The π population of C9 in 5-hydroxyindole from density matrices under an energy cap

5-Hydroxyindole, C₈H₇NO, has the SMILES Oc1ccc2[nH]ccc2c1, whose order numbers its heavy atoms. It is held planar, with these (y, z) in Å: O1 (0.64, −3.27), C2 (0.25, −1.95), C3 (−1.15, −1.72), C4 (−1.65, −0.42), C5 (−0.73, 0.63), N6 (−0.94, 2.00), C7 (0.29, 2.64), C8 (1.29, 1.71), C9 (0.67, 0.42), C10 (1.16, −0.91), H on O1 (1.61, −3.31). The other hydrogens lie on the outer bisectors, with C–H = 1.09 Å and N–H = 1.01 Å. Ĥ is the Coulomb Hamiltonian of 8 of its 12 valence π electrons (62 electrons in all are frozen) in 8 orbitals: π₃² π₄² π₅² π₆² of Hartree–Fock (RHF) in 6-31G, and the 4 virtual π combinations closest to the STO-3G space. Its rounded integrals define a finite-basis problem, not the continuum one. Energies are in mEh, with totals counted from E(RHF) = −436.152 Eh. The Fock levels are π₃ −443 (20% on O1), π₄ −388 (26% on C8), π₅ −288 (24% on C10), π₆ −285 (24% on C3), π₇ 200 (22% on C4), π₈ 259 (33% on C2), π₉ 333 (33% on C8) and π₁₀ 472 (21% on C9). Percentages are uncertified weights of orbitals on atoms and, below, of vectors in excitations i → a of the RHF determinant (only the largest are listed).

ψ is the lowest of 1764 ¹A′ states (in Cs), and A is the π population of C9, the number of electrons in its atomic orbital. Operators are projected on these states. Atomic orbitals are the valence STO-3G functions, projected on all valence π orbitals, inactive ones included, and Löwdin-orthogonalized. Enclose ⟨A⟩ in ψ by semidefinite programs over the 1108 elements of the one- and two-electron density matrices, given the electron number N, the spin S and an upper bound U on the energy. Bounds are rounded outwards. Widths are taken from the printed bounds; other table entries, intermediate steps and diagnostics use unrounded values.

The one-electron matrix of A has the rounded eigenvalues 0 (×7), 0.899, and the frozen electrons add 0.203. Filling the unrounded ones from either end with 4 pairs gives A₋ = 0.2 ≤ A ≤ A₊ = 2. Shell by shell, RHF gives 0.2028 (frozen electrons) + 2×0.0817 (π₃) + 2×0.1710 (π₄) + 2×0.0141 (π₅) + 2×0.1420 (π₆) ≈ 1.020. Every state has ⟨O†O⟩ ≥ 0 for O ~ aa (D), a†a† (Q) and a†a (G), and ⟨O†O + OO†⟩ ≥ 0 for aaa (T1). For O ~ a†a that keep its spin and spatial symmetry, the eigenstate ψ also obeys 28 Brillouin equations ⟨[Ĥ, O]⟩ = 0 (B) and, being the lowest, stability, ⟨[O†, [Ĥ, O]]⟩ ≥ 0 (St). So ⟨A⟩ lies between the extremes of A over all density matrices that pass these tests and have ⟨Ĥ⟩ ≤ U; no gap is needed. With U = −73.41, from full CI, verified dual solutions give these intervals, whose widths are in units of 0.00869, the distance from RHF's 1.02025 to the uncertified true 1.02894:
conditions | largest block | seconds | energy ≥ | ⟨A⟩ | width
D and occupations ≤ 2 | 36 | 1.2 | −1741 | [0.20, A₊] | 210
DQ | 36 | 2.0 | −633 | [0.32, 1.75] | 160
DQG | 64 | 3.4 | −90 | [0.82, 1.24] | 48
DQG + B | 64 | 3.4 | −90 | [0.96, 1.10] | 16
DQG + T1 | 168 | 10 | −77.9 | [0.92, 1.14] | 25
DQG + T1 + B | 168 | 9.8 | −77.9 | [1.000, 1.058] | 6.7

B removes 67% of the DQG width. It cannot raise the energy bound, since the relaxed set is closed under orbital rotations. T1 takes the distance from that bound to U from 16.59 to 4.49, for which a square-root law predicts a width of 0.42×√(4.49/16.59) ≈ 0.22; it is 0.22. Keeping occupations between 0 and 2, DQG + B gives [0.93, 1.13] without D, [0.95, 1.12] without Q and [0.45, 1.62] without G.

On states of this N and S, with the squares O†O sorted by O's spin, the DQG certificates read, with rounded multipliers, A − 0.82 ⪰ 0.00624(U − Ĥ) + squares, whose mean in ψ includes 39% from singlet G, 27% from triplet G and 20% from singlet D; and 1.24 − A ⪰ 0.00626(U − Ĥ) + squares, whose mean in ψ includes 42% from singlet G, 27% from triplet G and 14% from singlet D. DQG's extreme one-electron density matrices (uncertified) differ most in:
element | of A | at the minimum | in ψ | at the maximum
π₆–π₇ | 0.123 | −0.080 | 0.021 | 0.096
π₆–π₁₀ | 0.174 | −0.083 | 0.002 | 0.085
π₄–π₁₀ | 0.191 | −0.080 | −0.0002 | 0.079
π₄–π₉ | 0.125 | −0.067 | 0.007 | 0.083
The minimum has |⟨[Ĥ, O]⟩| = 110 for the rotation of π₄ into π₁₀, and a violated doublet T1 condition, led by a(π₅) a(π₅) a(π₉). The maximum has |⟨[Ĥ, O]⟩| = 120 for the rotation of π₄ into π₁₀, and a violated doublet T1 condition, led by a(π₅) a(π₅) a(π₉).

Looser caps give these intervals, beside the extremes over genuine states under the same cap:
cap U | all ¹A′ states (uncertified) | DQG | DQG + B | DQG + B + St
none | – | [0.20, A₊] | [0.20, A₊] | [0.37, 1.71]
0 (RHF) | [0.60, 1.47] | [0.55, 1.52] | [0.84, 1.21] | [0.84, 1.21]
−68.3 (CISD) | [0.91, 1.15] | [0.79, 1.27] | [0.95, 1.11] | [0.95, 1.11]
−73.41 (full CI) | [1.0258, 1.0321] | [0.82, 1.24] | [0.96, 1.10] | [0.96, 1.10]

Under the RHF and CISD caps, DQG + B gives a narrower interval than perfect knowledge of which density matrices belong to states would. With no cap, B and St leave 74% of DQG's interval, and B alone 100%. Every interval contains the RHF value, 1.0202, so the direction of the correlation shift is not decided.